Onsager's bound for 49 line charges in a round harmonic trap

49 classical line charges (or point vortices) move in a plane: 12 of kind A (charge q = 2, stiffness s = 1), 25 of kind B (charge q = 2, stiffness s = 2) and 12 of kind C (charge q = 1, stiffness s = 6). A pair at distance r has the energy −qq′ ln r, and the trap gives each particle qsρ²/2, where ρ is its distance from the centre. Enclose the lowest energy E₀.

Bounds are rounded outwards (lower ones down, upper ones up). Percentage gaps come from the printed bounds.

Onsager's idea is to smear each charge over a disc of radius a. By Newton's theorem that can only lower the repulsions, and it adds the self-energy q²(1/8 − ½ ln a). The result is a charged fluid, whose energy is convex in its density, so it can't lie below the fluid's equilibrium.

The fluid. A layer that encloses the charge y balances at ρ² = y/s, and adds (y/2)(1 − ln(y/s)) per unit charge, whose integral is y²(3/8 − ¼ ln(y/s)). Stiffer kinds lie inside, with empty gaps between them.
kind | y | ρ | energy
C | 0 to 12 | 0 to 1.414 | 29.0467
B | 12 to 62 | 2.449 to 5.568 | −1848.0584
A | 62 to 86 | 7.874 to 9.274 | −2937.9120
The total is −4756.9237.

Smearing also raises a particle's trap energy by (1/4)qsa². The two costs are least at a² = q/s, when the disc has the fluid's density, and then total q²(3/8 − ½ ln a). The table uses the unrounded a.
kind | a | cost each | cost in all
A | 1.4142 | 0.806853 | 9.6822
B | 1 | 1.5 | 37.5000
C | 0.4082 | 0.82294 | 9.8753
Subtracting 57.0575 gives E₀ ≥ −4813.99.

The best of 300 numerical descents gives −4813.99 ≤ E₀ ≤ −4807.43. Its particles lie at these ρ:
kind | fluid | crystal | 2a | median distance to the nearest particle of any kind
A | 7.87–9.27 | 12 at 8.54–8.55 | 2.83 | 3.82
B | 2.45–5.57 | 10 at 3.22–3.28, 15 at 4.77–4.84 | 2.00 | 1.73
C | 0.00–1.41 | 3 at 0.42, 9 at 1.04–1.10 | 0.82 | 0.72

Overlapping discs account for 1.9% of the gap (uncertified, from unrounded values): 25 BB pairs within 2.00, the closest at 1.61 (1.8%) and 18 CC pairs within 0.82, the closest at 0.71 (0.1%). The rest is the smeared crystal's energy above the fluid's. Relative to Σq² = 160, the gap is 4.1%. Other shapes, each at its best size, do no better:
smearing | lower bound | gap
hollow rings | −4821.8 | 9.0%
Gaussian clouds | −4817.07 | 6.0%
discs of one radius, 0.904 | −4825.1 | 11%